A one-dimensional cluster ABCD with contact forces

The real line holds one particle A of mass 2, one particle B of mass 2, one particle C of mass 9 and one particle D of mass 2. H = Σpᵢ²/2mᵢ + Σgᵢⱼδ(xᵢ − xⱼ) over six pairs (ħ = 1), where g(AB) = −1, g(AC) = −1, g(AD) = −2, g(BC) = 1, g(BD) = −1 and g(CD) = −4. Is ABCD stable, and where is the bottom E of its spectrum?

Decimal bounds, including those on the margin of stability, are rounded outwards (lower ones down, upper ones up). Percentages come from the printed bounds.

A pair of reduced mass μ has the cusp exp(−κ|x|), with κ = −μg: κ(AB) = 1 × 1 = 1, κ(AC) = 1 × 18/11 = 18/11, κ(AD) = 2 × 1 = 2, κ(BC) = −1 × 18/11 = −18/11, κ(BD) = 1 × 1 = 1 and κ(CD) = 4 × 18/11 = 72/11. So AB is bound at −½ × 1 × 1 = −1/2, AC is bound at −½ × 18/11 × 1 = −9/11, AD is bound at −½ × 2 × 2 = −2, BD is bound at −½ × 1 × 1 = −1/2 and CD is bound at −½ × 72/11 × 4 = −144/11.

Hall–Post: the internal kinetic energy is the sum of the pairs' relative ones with weights (mᵢ + mⱼ)/15, and each weight divides that pair's energy. Dropping the BC repulsion leaves E ≥ −(1/2)/(4/15) − (9/11)/(11/15) − 2/(4/15) − (1/2)/(4/15) − (144/11)/(11/15) = −14625/484 ≥ −30.2170.

Barta: E is at least the least Hψ/ψ of any positive ψ. The product ψ of the six cusps cancels every δ, and decays in each gap at the rate a = Σκ of the pairs spanning it. With vᵢ = −∂ᵢ ln ψ/mᵢ, the twelve orderings up to reflection have
ordering | a | v | Hψ/ψ = −Σ½mv² | probability
ABCD | 51/11, 3, 105/11 | −51/22, 9/11, −8/11, 105/22 | −7551/242 | 0.0157
ABDC | 51/11, 3, 72/11 | −51/22, 9/11, −39/22, 8/11 | −2799/242 | 0.0229
ACBD | 51/11, 87/11, 105/11 | −51/22, −4/11, −9/11, 105/22 | −7119/242 | 0.0060
ACDB | 51/11, 87/11, 4/11 | −51/22, −4/11, 83/22, 2/11 | −4897/242 | 0.1566
ADBC | 51/11, 112/11, 72/11 | −51/22, −61/22, 20/11, 8/11 | −4537/242 | 0.0068
ADCB | 51/11, 112/11, 4/11 | −51/22, −61/22, 12/11, 2/11 | −4465/242 | 0.1216
BACD | 4/11, 3, 105/11 | −2/11, −29/22, −8/11, 105/22 | −6517/242 | 0.2005
BADC | 4/11, 3, 72/11 | −2/11, −29/22, −39/22, 8/11 | −1765/242 | 0.2924
BCAD | 4/11, 112/11, 105/11 | −2/11, −12/11, 7/22, 105/22 | −6841/242 | 0.0591
BDAC | 4/11, 87/11, 72/11 | −2/11, −83/22, 15/22, 8/11 | −4141/242 | 0.1109
CABD | 72/11, 87/11, 105/11 | −8/11, −15/22, −9/11, 105/22 | −6363/242 | 0.0042
CBAD | 72/11, 112/11, 105/11 | −8/11, −20/11, 7/22, 105/22 | −6913/242 | 0.0033
The least value, in ABCD, proves E ≥ −7551/242 ≥ −31.2025. The probabilities go as 1/Πa, and averaging with their unrounded values gives E ≤ −17.7756.

The v need not be a gradient. Squaring ∂ᵢ + mᵢvᵢ proves E ≥ −max Σ½mv² whenever the separation speeds of two neighbours, before and after their exchange, add up to at least −2g: 2 for AB, 2 for AC, 4 for AD, −2 for BC, 2 for BD and 8 for CD. The optimum rounds to this, with v reversed and negated in mirror images.
ordering | v | Σ½mv²
ABCD | −1.95, 0.62, −0.54, 3.77 | 19.712
ABDC | −2.71, 0.07, −2.54, 1.15 | 19.75185
ACBD | −1.9, −0.2, −1.04, 3.85 | 19.6941
ACDB | −2.02, −0.55, 3.69, 0.8 | 19.69775
ADBC | −2.66, −2.44, 2.17, 0.65 | 19.63935
ADCB | −2.66, −2.7, 1.06, 0.58 | 19.7582
BACD | −0.93, −1.5, −0.35, 4 | 19.66615
BADC | −1.38, −2.16, −2.34, 1.31 | 19.76805
BCAD | −0.4, −0.82, 0.03, 4.07 | 19.7516
BDAC | −1.11, −3.73, 0.45, 0.98 | 19.6693
CABD | −0.71, −0.41, −0.49, 4.13 | 19.73355
CBAD | −0.43, −2.01, 0.07, 3.85 | 19.69955
In ACDB, for instance, AC has 1.47 + 0.53 = 2 with CADB, CD has 4.24 + 3.76 = 8 with ADCB and DB has −2.89 + 4.89 = 2 with ACBD. Hence E ≥ −19.76805.

For an upper bound, let the rate in a gap depend freely on the two groups that it separates: a = 4.7 for A–BCD, 1.4 for B–ACD, 9 for C–ABD, 8.5 for D–ABC, 4.6 for AB–CD, 8.9 for AC–BD and 10 for AD–BC.
ordering | probability | v | Σ½mv² | contacts Σga
ABCD | 0.0525 | −2.35, 0.05, −13/30, 4.25 | 24.43 | −4.7 + 4.6 − 34 = −34.1
ABDC | 0.0496 | −2.35, 0.05, −2.2, 1 | 14.87 | −4.7 − 4.6 − 36 = −45.3
ACBD | 0.0271 | −2.35, −7/15, 0.2, 4.25 | 24.61 | −4.7 + 8.9 − 8.5 = −4.3
ACDB | 0.1647 | −2.35, −7/15, 3.75, 0.7 | 21.06 | −4.7 − 35.6 − 1.4 = −41.7
ADBC | 0.0228 | −2.35, −2.65, 0.5, 1 | 17.30 | −9.4 − 10 + 9 = −10.4
ADCB | 0.1466 | −2.35, −2.65, 43/45, 0.7 | 17.14 | −9.4 − 40 + 1.4 = −48
BACD | 0.1763 | −0.7, −1.6, −13/30, 4.25 | 21.96 | −1.4 − 4.6 − 34 = −40
BADC | 0.1665 | −0.7, −1.6, −2.2, 1 | 12.39 | −1.4 − 9.2 − 36 = −46.6
BCAD | 0.0811 | −0.7, −43/45, 0.75, 4.25 | 23.22 | 1.4 − 10 − 17 = −25.6
BDAC | 0.0860 | −0.7, −3.75, −0.05, 1 | 19.06 | −1.4 − 17.8 − 9 = −28.2
CABD | 0.0142 | −1, 0.05, 0.2, 4.25 | 22.61 | −9 − 8.9 − 8.5 = −26.4
CBAD | 0.0126 | −1, −0.5, 0.75, 4.25 | 23.38 | 9 − 10 − 17 = −18
The unrounded entries give E ≤ −19.0738, and sums of 3, 8 and 24 such functions give −19.1709, −19.2484 and −19.3062 (0.74 s).

Against E ≤ −19.3062, relative gaps are 57% for Hall–Post, 62% for Barta and 2.1% for the unrounded v, whose bound is −19.7151 (20 ms). Dropping the BC repulsion lowers that to −21.073. Uncertified, the optimum's multipliers (and the trial state) give probability 0.173 (0.173) to ACDB, 0.160 (0.172) to BACD and 0.146 (0.153) to ADCB, the trial state's three likeliest orderings, while ⟨δ⟩ is 1.51 (1.31) for AB, 3.23 (3.37) for AC, 3.39 (3.22) for AD, 0.89 (1.03) for BC, 1.50 (1.25) for BD and 6.83 (6.81) for CD.

The same bound on the fragments gives thresholds of at least −18.6954 for B + ACD, −299/22 for AB + CD, at least −13.1724 for A + BCD, at least −3.7664 for C + ABD, −2 for AD + BC, −29/22 for AC + BD and at least −1.2943 for D + ABC. So ABCD is stable, by at least 0.6108, or about 3.2% of |E|.